A two-dimensional exciton moving across a magnetic field

An electron and a hole with mass ratio m_h/m_e = 1.5 have pseudomomentum K = 2.5 across a field B = 10, which puts their guiding centres K/B = 0.25 apart. In units with reduced mass and Coulomb coupling 1, their relative motion has H = ½(p + A)² + 12(x − 0.25)² + 12y² − 1/r, with A = (−y, x). Enclose E, the lowest level, in the 2D continuum.

Bounds, including intermediate ones, are rounded outwards (lower ones down, upper ones up). Gaps and percentages come from the printed numbers.

Expanded, H = H₀ − 1/r with H₀ = ½p² + 12.5r² − 6x + L_z + 0.75. Its normal modes have Ω⁴ − 52Ω² + 576 = 0, or Ω = 4 and 6. So its spectrum starts at E₀ = 5.

By the diamagnetic inequality, 0.335(p + A)² − 1/r ≥ −2/0.67. The rest of H is at least 2.833, so E ≥ −0.153. Giving 0.325p² to the attraction puts its level n = 1/2 at −2/0.65. Then H₀ − 0.325p² has Ω⁴ − 19.5Ω² + 60.0625 = 0, or Ω = 1.958 and 3.958; and a classical minimum of −39/620, so it's at least 2.895. Together, E ≥ −0.182. From above, the trial function e^(−λr) with n, m = 1/2, 0 has ⟨H⟩ = 0.5λ² − 2λ + 0.75 + 18.75/λ², and λ = 3.2 gives E ≤ 1.302.

To prove E ≥ ε, show that H − ε has no negative eigenvalue. For a share t of the kinetic energy, write H − ε = [t(p² + λ²)/2 − 1/r] + W. The bracket is diagonal in the Sturmians, which are Coulomb functions with the common exponent λ and ⟨1/r⟩ = 1. Its entries are tλn − 1, with n = radial nodes + |m| + ½, so only the first few are negative. If W ≥ 0, then W ≥ WP(PWP)⁻¹PW for any projector P (Aronszajn), and with P on a few Sturmians that leaves a finite matrix. For one function φ, with w = ⟨s, Wφ⟩ on each Sturmian s, the determinant changes sign, so that one negative eigenvalue is lifted, if ⟨φ, Wφ⟩ + Σw²/(tλn − 1) < 0. Sturmians left out of a table have w = 0.

Take t = 0.408, λ = 4 and ε = 0.553. Then H₀ − 0.204p² has Ω⁴ − 31.6Ω² + 190.44 = 0, or Ω = 2.8471 and 4.8471; and a classical minimum of −0.022174, so it's at least 3.8249. That is at least ε + tλ²/2 = 3.817, so W ≥ 0. For the single Sturmian φ with n, m = 1/2, 0, which L_z annihilates,
  Wφ = [1.184/r − 7.803 + 12.5r² − 6x]φ.
The table has each operator's element between s and φ at λ = 1. By scaling, w is their sum with the weights −7.803/4 = −1.95075, 12.5/4³ ≈ 0.195313 and −6/4² = −0.375, plus 1.184 for s = φ.
s (n, m) | overlap | r² | x | w | tλn − 1 | w²/(tλn − 1)
1/2, 0 | 1/2 | 3/4 | 0 | 0.3551 | −0.184 | −0.6853
3/2, 0 | −1/2 | −9/4 | 0 | 0.5359 | 1.448 | 0.1983
3/2, 1 | 0 | 0 | 3√2/8 | −0.1989 | 1.448 | 0.02732
3/2, −1 | 0 | 0 | 3√2/8 | −0.1989 | 1.448 | 0.02732
5/2, 0 | 0 | 9/4 | 0 | 0.4395 | 3.08 | 0.06271
5/2, 1 | 0 | 0 | −√6/8 | 0.1148 | 3.08 | 0.004279
5/2, −1 | 0 | 0 | −√6/8 | 0.1148 | 3.08 | 0.004279
7/2, 0 | 0 | −3/4 | 0 | −0.1465 | 4.712 | 0.004555
The last column and ⟨φ, Wφ⟩ = 0.3551 add up to −0.0014 < 0. That lifts the bracket's only negative entry, so E ≥ 0.553.

Now P takes all Sturmians with n ≤ N. The upper bound is Rayleigh–Ritz's in the same shells, with its own λ, and both are checked in interval arithmetic.
N | functions | λ | t | lower | upper | gap/binding | seconds, given λ
1/2 | 1 | 4 | 0.408 | 0.556 | 1.34 | 0.18 | 0.02
3/2 | 4 | 5.5 | 0.246 | 0.606 | 0.79 | 0.042 | 0.02
5/2 | 9 | 4 | 0.402 | 0.621 | 0.671 | 0.011 | 0.02
9/2 | 25 | 5 | 0.2861 | 0.63441 | 0.6367 | 5.2e-4 | 0.05
13/2 | 49 | 6 | 0.2109 | 0.63499 | 0.635211 | 5.1e-5 | 0.06
19/2 | 100 | 8 | 0.126 | 0.6351498 | 0.63515638 | 1.5e-6 | 0.09
27/2 | 196 | 10 | 0.083 | 0.6351556620 | 0.6351556689 | 1.6e-9 | 0.1
The binding energy obeys 4.3648443311 ≤ E₀ − E ≤ 4.3648443380, and relative gaps use its lower end. The earlier lower bounds fall short of the best upper one by 18% (diamagnetic inequality), 19% (shared kinetic energy) and 1.9% (one-function projection).

Perturbation theory from −2 adds 5.4375 at first order, and −24.26 (|m| = 0) and −189/64 (|m| = 1) at second order. Its total, −23.8, is below the best lower bound by 560% of the binding energy.

Keeping only the lowest angular momenta, at N = 13/2 and the same λ, with t searched afresh:
max abs(m) | its weight in ψ at N = 27/2 (uncertified) | lower | upper
0 | 0.9594 | 0.608 | 0.94
1 | 0.0397 | 0.6345 | 0.6448
2 | 8.2e-4 | 0.63496 | 0.63546
3 | 1.5e-5 | 0.63499 | 0.635216
4 | 2.6e-7 | 0.63499 | 0.635211

The best Ritz function's moments (uncertified), with the first trial's in brackets, are ⟨1/r⟩ ≈ 5.51 (6.40), ⟨x²⟩ ≈ 0.0792 (0.0732), ⟨y²⟩ ≈ 0.0642 (0.0732), ⟨x⟩ ≈ 0.104 (0) and ⟨L_z⟩ ≈ −0.0113 (0).

Varying K/B, which leaves E₀ the same:
K/B | binding at least | at most
0.025 | 4.8105 | 4.8106
0.15 | 4.6505 | 4.6506
0.25 | 4.3648 | 4.3649
0.325 | 4.0675 | 4.0676

The lowest level of H + gx is concave in g, and its slope is the mean ⟨x⟩. So the chords between lower bounds at ±g and E ≤ 0.6351556689 enclose that mean.
g | lower at g | lower at −g | mean ≥ | ≤
2 | 0.8043275049 | 0.3861310492 | 0.084 | 0.125
0.2 | 0.6554812703 | 0.6140359569 | 0.1016 | 0.1056
0.02 | 0.6372237716 | 0.6330796117 | 0.10340 | 0.10381
The exciton's velocity is dE/dK = 2.4·(0.25 − ⟨x⟩), so 0.35085 ≤ dE/dK ≤ 0.35184, against 0.6 without the field.